Ising model on the Shastry–Sutherland lattice: how to share the energy among clusters

The infinite Shastry–Sutherland lattice has sites (1,−2), (−2,−1), (2,1), (−1,2), repeated with periods (6,0) and (0,6), with metric R² = x² + y². Each site has a spin σ = ±1, and H = Σ J σᵢσⱼ, counting each pair once, with couplings labelled by symmetry class.

class | R² | example | pairs per site
1 | 8 | (4,−1) to (2,1) | 1/2
2 | 10 | (2,1) to (−1,2) | 2
4 | 32 | (1,−2) to (5,2) | 1/2

Bound the ground-state energy per site, E₀, for (J₁, J₂, J₄) = (3, 3, 1), (3, −2, 1) and (4, −3, 1).

With spatial averages C = ⟨σᵢσⱼ⟩, the energy per site is E = (1/2)J₁C₁ + 2J₂C₂ + (1/2)J₄C₄. If a cluster's energy ε averages to E over its symmetry images, then E₀ ≥ min ε. Equal shares divide each coefficient by the number of such terms in the cluster. Optimized shares, from a linear program, move weight between terms that are congruent under the lattice's symmetries. Consistent marginals also allow differences of congruent products that are not in H, which average to zero too. Every bound is checked exactly on all states. The clusters need not be nested, and a site's letter also stands for its value.

sites | cluster | terms in C₁, C₂, C₄ | states up to symmetry
4 | a (1,−2), b (4,−1), c (2,1), d (5,2) | 1, 4, 1 | 9
5 | a (1,−2), b (4,−1), c (2,1), d (5,2), e (−2,5) | 1, 4, 2 | 24
8 | a (2,−5), b (−1,−4), c (1,−2), d (−2,−1), e (8,1), f (5,2), g (7,4), k (4,5) | 2, 8, 3 | 88
10 | a (2,−5), b (−1,−4), c (1,−2), d (−2,−1), e (4,−1), f (2,1), g (8,1), k (5,2), l (7,4), m (4,5) | 3, 12, 3 | 312
12 | a (2,−5), b (−1,−4), c (−5,−2), d (1,−2), e (−2,−1), f (4,−1), g (−4,1), k (2,1), l (−1,2), m (5,2), o (1,4), p (−2,5) | 4, 16, 4 | 1044

The 4-site cluster can be checked by hand. The table below lists its states up to symmetry and a flip of all spins, with their sums of the terms in C₁, C₂, C₄, and their energies.
For (3, 3, 1), equal shares for (C₁, C₂, C₄) are (3/2, 3/2, 1/2), which gives ε₁ ≥ −4.
For (3, −2, 1), equal shares are (3/2, −1, 1/2), which gives ε₂ ≥ −2.
For (4, −3, 1), equal shares are (2, −3/2, 1/2), which gives ε₃ ≥ −7/2.

abcd | sums of its terms | 2ε₁ | 2ε₂ | 2ε₃
++++ | 1, 4, 1 | 16 | −4 | −7
+++− | 1, 0, −1 | 2 | 2 | 3
++−+ | −1, 0, 1 | −2 | −2 | −3
++−− | −1, 0, −1 | −4 | −4 | −5
+−−+ | 1, −4, 1 | −8 | 12 | 17

For (3, 3, 1), take σ = −1 only where x ≡ 0 mod 2 (4-site cell). Its moments (C₁, C₂, C₄) are (1, −1, 1), so E₀ ≤ −4. The table gives a lowest state of each cluster under equal shares, and its lower bounds. Gaps, in brackets, are relative to the ordering energy (a uniformly random configuration’s energy minus this one’s), 4. Consistent marginals gain nothing over optimized shares on these clusters. An entry “same” repeats the bound to its left.

sites | lowest state | equal | optimized
4 | +−−+ | −4 | same
5 | +−−++ | −9/2 (13%) | −4
8 | +−−+−++− | −13/3 (8.3%) | −4
10 | +−−++++−−+ | −4 | same
12 | +−−−++++−−−+ | −4 | same

So E₀ = −4. On 5 sites equal shares pick +−−++, which, averaged over the cluster's symmetries, gives ⟨ad⟩ = 1 but ⟨ce⟩ = −1, although these are congruent.

For (3, −2, 1), take σ = −1 only where x ≡ 2 mod 3 (4-site cell). Its moments are (−1, 0, −1), so E₀ ≤ −2. Gaps, in brackets, are relative to the ordering energy, 2. Consistent marginals gain nothing over optimized shares on these clusters.

sites | lowest state | equal | optimized
4 | ++++ | −2 | same
5 | ++++− | −5/2 (25%) | −2
8 | ++++−−−− | −7/3 (17%) | −2
10 | ++++++++++ | −2 | same
12 | ++++++++++++ | −2 | same

So E₀ = −2.

For (4, −3, 1), take σ = +1 everywhere. Its moments are (1, 1, 1), so E₀ ≤ −7/2. Gaps, in brackets, are relative to the ordering energy, 7/2. Consistent marginals gain nothing over optimized shares on these clusters.

sites | lowest state | equal | optimized
4 | ++++ | −7/2 | same
5 | ++++− | −4 (14%) | −7/2
8 | ++++−−−− | −23/6 (9.5%) | −7/2
10 | ++++++++++ | −7/2 | same
12 | ++++++++++++ | −7/2 | same

So E₀ = −7/2.

The linear programs for the two largest clusters took 0.1 s on 10 sites and 0.3 s on 12 sites.